One electron on the bare nuclei of C₃H₂N₂O₂ (SMILES O=Nc1ncco1)

The 9 nuclei of C₃H₂N₂O₂ are fixed by this idealized Z-matrix, in bohr and degrees:
O1
N2 O1 2.35
C3 N2 2.8 O1 114
N4 C3 2.5 N2 122 O1 180
C5 N4 2.6 C3 104 N2 180
C6 C5 2.6 N4 110 C3 0
O7 C6 2.55 C5 108 N4 0
H8 C5 2.05 N4 122 C3 180
H9 C6 2.05 C5 135 N4 180
One nonrelativistic electron in ℝ³ has H = −½Δ − Σ Zᵢ/rᵢ in atomic units. We enclose the deepest levels of this ion, C₃H₂N₂O₂⁴⁹⁺.

Bounds are rounded outwards (lower ones down, upper ones up). Percentages come from the printed numbers.

Near a nucleus Z, the other 8 attract by Φ + U₁ + U₂ + …, where the multipole Uₗ has the angular mean square (Mₗrˡ)²/(2l+1), so M₁ is the field. Its 1s level should be near e = −Z²/2 − Φ. Distances are shown rounded, but all sums use them unrounded.
O1: Φ = 7/2.35 + 6/4.33 + 7/6.63 + 6/8.31 + 6/7.69 + 8/5.25 + 1/10.3 + 1/9.16 ≈ 8.653, so e ≈ −40.653. The fields, 1.3 from N2, 0.32 from C3, 0.29 from O7, 0.16 from N4 and 4 more, combine to M₁ = 2.03; M₂ = 0.600 and M₃ = 0.229.
N2: Φ = 8/2.35 + 6/2.8 + 7/4.64 + 6/6.73 + 6/6.81 + 8/4.80 + 1/8.58 + 1/8.61 ≈ 10.728, so e ≈ −35.228. The fields, 1.4 from O1, 0.77 from C3, 0.35 from O7, 0.33 from N4 and 4 more, combine to M₁ = 1.70; M₂ = 0.668 and M₃ = 0.325.
C3: Φ = 8/4.33 + 7/2.8 + 7/2.5 + 6/4.02 + 6/4.09 + 8/2.62 + 1/5.98 + 1/6.02 ≈ 13.494, so e ≈ −31.494. The fields, 1.2 from O7, 1.1 from N4, 0.89 from N2, 0.43 from O1 and 4 more, combine to M₁ = 0.763; M₂ = 0.766 and M₃ = 0.349.
N4: Φ = 8/6.63 + 7/4.64 + 6/2.5 + 6/2.6 + 6/4.26 + 8/4.28 + 1/4.08 + 1/6.29 ≈ 11.106, so e ≈ −35.606. The fields, 0.96 from C3, 0.89 from C5, 0.44 from O7, 0.33 from C6 and 4 more, combine to M₁ = 2.08; M₂ = 0.528 and M₃ = 0.237.
C5: Φ = 8/8.31 + 7/6.73 + 6/4.02 + 7/2.6 + 6/2.6 + 8/4.17 + 1/2.05 + 1/4.30 ≈ 11.136, so e ≈ −29.136. The fields, 1.0 from N4, 0.89 from C6, 0.46 from O7, 0.37 from C3 and 4 more, combine to M₁ = 1.92; M₂ = 0.556 and M₃ = 0.259.
C6: Φ = 8/7.69 + 7/6.81 + 6/4.09 + 7/4.26 + 6/2.6 + 8/2.55 + 1/4.19 + 1/2.05 ≈ 11.348, so e ≈ −29.348. The fields, 1.2 from O7, 0.89 from C5, 0.39 from N4, 0.36 from C3 and 4 more, combine to M₁ = 2.01; M₂ = 0.594 and M₃ = 0.288.
O7: Φ = 8/5.25 + 7/4.80 + 6/2.62 + 7/4.28 + 6/4.17 + 6/2.55 + 1/6.16 + 1/3.93 ≈ 11.118, so e ≈ −43.118. The fields, 0.92 from C6, 0.87 from C3, 0.38 from N4, 0.35 from C5 and 4 more, combine to M₁ = 1.85; M₂ = 0.522 and M₃ = 0.217.

Cutting space into disjoint balls and their exterior, with Neumann conditions, lowers every level. For a nucleus alone in a ball of radius d, the slopes of hydrogen's regular s and p solutions at Zd give floors, in units of Z²: O (d = 0.7) has its first two levels above −0.503×64 and −0.181×64; N (d = 0.8) has its first two levels above −0.503×49 and −0.181×49; C (d = 0.8) has its first two levels above −0.509×36 and −0.193×36; H (d = 0.6) has no level under −2.557. In C3's ball the others attract by at most Σ Z/(distance − 0.8) ≈ 8/3.53 + 7/2 + 7/1.7 + 6/3.22 + 6/3.29 + 8/1.82 + 1/5.18 + 1/5.22, which rounds up to 18.4. The exterior's potential is harmonic, so it is lowest on some ball's surface. For each ball, here are that attraction, the floors under its first two levels, and the floor under the potential on its surface.
ball | others | first | second | surface
O1 | 10.8 | −43.0 | −22.4 | −22.3
N2 | 14.3 | −39.0 | −23.2 | −23.1
C3 | 18.4 | −36.8 | −25.4 | −25.9
N4 | 14.6 | −39.3 | −23.5 | −23.4
C5 | 14.8 | −33.2 | −21.8 | −22.3
C6 | 15.2 | −33.6 | −22.2 | −22.7
O7 | 14.1 | −46.3 | −25.7 | −25.6
H9 (the worst H) | 12.6 | −15.2 | – | −14.3
So at most 7 levels lie under ρ = −25.9, set by C3's surface, and the ground energy is at least −46.3, against −1250 for the united atom.

With that count, Temple's lower bound lies about σ²/(−25.9 − e) under the energy of a trial function with variance σ². A plain 1s has σ² ≈ M₁²/Z² + 9M₂²/2Z⁴ + 45M₃²/Z⁶. The factor 1 + Σ Uₗ(1/(lZ²) + r/((l+1)Z)), over l ≤ L, cancels those multipoles and gains about 9M₁²/4Z⁴ + 15M₂²/2Z⁶ + 525M₃²/8Z⁸.
O1: σ² ≈ 2.03²/64 + 0.600²/910 + 0.229²/5825 ≈ 0.065, and with every remainder bounded it is at most 0.066, costing 0.066/14.8 = 0.0045. Polarizing gains 0.0023 + 1.0×10⁻⁵ + 2.1×10⁻⁷, and leaves σ² ≤ 0.00060, 5.5×10⁻⁵, 4.2×10⁻⁵ for L = 1, 2, 3.
N2: σ² ≈ 1.70²/49 + 0.668²/534 + 0.325²/2614 ≈ 0.060, and with every remainder bounded it is at most 0.060, costing 0.060/9.33 = 0.0064. Polarizing gains 0.0027 + 2.8×10⁻⁵ + 1.2×10⁻⁶, and leaves σ² ≤ 0.00094, 0.00012, 6.2×10⁻⁵ for L = 1, 2, 3.
C3: σ² ≈ 0.763²/36 + 0.766²/288 + 0.349²/1037 ≈ 0.018, and with every remainder bounded it is at most 0.019, costing 0.019/5.59 = 0.0034. Polarizing gains 0.0010 + 9.4×10⁻⁵ + 4.8×10⁻⁶, and leaves σ² ≤ 0.0024, 0.00017, 3.0×10⁻⁵ for L = 1, 2, 3.
N4: σ² ≈ 2.08²/49 + 0.528²/534 + 0.237²/2614 ≈ 0.089, and with every remainder bounded it is at most 0.089, costing 0.089/9.71 = 0.0092. Polarizing gains 0.0041 + 1.8×10⁻⁵ + 6.4×10⁻⁷, and leaves σ² ≤ 0.00081, 0.00016, 0.00013 for L = 1, 2, 3.
C5: σ² ≈ 1.92²/36 + 0.556²/288 + 0.259²/1037 ≈ 0.10, and with every remainder bounded it is at most 0.11, costing 0.11/3.24 = 0.034. Polarizing gains 0.0064 + 5.0×10⁻⁵ + 2.6×10⁻⁶, and leaves σ² ≤ 0.0020, 0.00044, 0.00036 for L = 1, 2, 3.
C6: σ² ≈ 2.01²/36 + 0.594²/288 + 0.288²/1037 ≈ 0.11, and with every remainder bounded it is at most 0.12, costing 0.12/3.45 = 0.035. Polarizing gains 0.0070 + 5.7×10⁻⁵ + 3.2×10⁻⁶, and leaves σ² ≤ 0.0023, 0.00054, 0.00044 for L = 1, 2, 3.
O7: σ² ≈ 1.85²/64 + 0.522²/910 + 0.217²/5825 ≈ 0.054, and with every remainder bounded it is at most 0.055, costing 0.055/17.2 = 0.0032. Polarizing gains 0.0019 + 7.8×10⁻⁶ + 1.8×10⁻⁷, and leaves σ² ≤ 0.00037, 3.8×10⁻⁵, 2.7×10⁻⁵ for L = 1, 2, 3.

Lehmann's method treats the 7 functions together: if (H−λ)(H−ρ) is negative on the span of m of them, m levels lie between λ and ρ. Terms between sites are bounded by Cauchy–Schwarz. This and Ritz's upper bounds take 0.9 s of interval arithmetic. The table has each level's enclosure without polarization, its widths before rounding as L grows, and the best enclosure.
level | near | L=0 | widths at L=1, 2, 3 | best | width/Φ
1 | O7 | [−43.1214, −43.1182] | 2×10⁻⁵, 2×10⁻⁶, 1×10⁻⁶ | [−43.120138, −43.120136] | 2×10⁻⁵%
2 | O1 | [−40.6579, −40.6533] | 4×10⁻⁵, 3×10⁻⁶, 2×10⁻⁶ | [−40.655680, −40.655677] | 3×10⁻⁵%
3 | N4 | [−35.6153, −35.6061] | 8×10⁻⁵, 1×10⁻⁵, 1×10⁻⁵ | [−35.61021, −35.61018] | 0.0003%
4 | N2 | [−35.2344, −35.2278] | 0.0001, 1×10⁻⁵, 6×10⁻⁶ | [−35.230600, −35.230593] | 7×10⁻⁵%
5 | C3 | [−31.4975, −31.4941] | 0.0004, 3×10⁻⁵, 6×10⁻⁶ | [−31.495291, −31.495284] | 5×10⁻⁵%
6 | C6 | [−29.382, −29.348] | 0.0007, 0.0002, 0.0001 | [−29.3556, −29.3554] | 0.002%
7 | C5 | [−29.169, −29.136] | 0.0006, 0.0001, 0.0001 | [−29.1430, −29.1428] | 0.002%

The O levels spread over at least 2.46, from O7 up to O1. The N levels spread over at least 0.379, from N4 up to N2. The C levels spread over at least 2.35, from C3 up to C5. To more digits C6's e is in [−29.3483200, −29.3483199], so level 6 lies between 0.00708 and 0.00729 below it. The balls' −46.3 was 7.4% too low.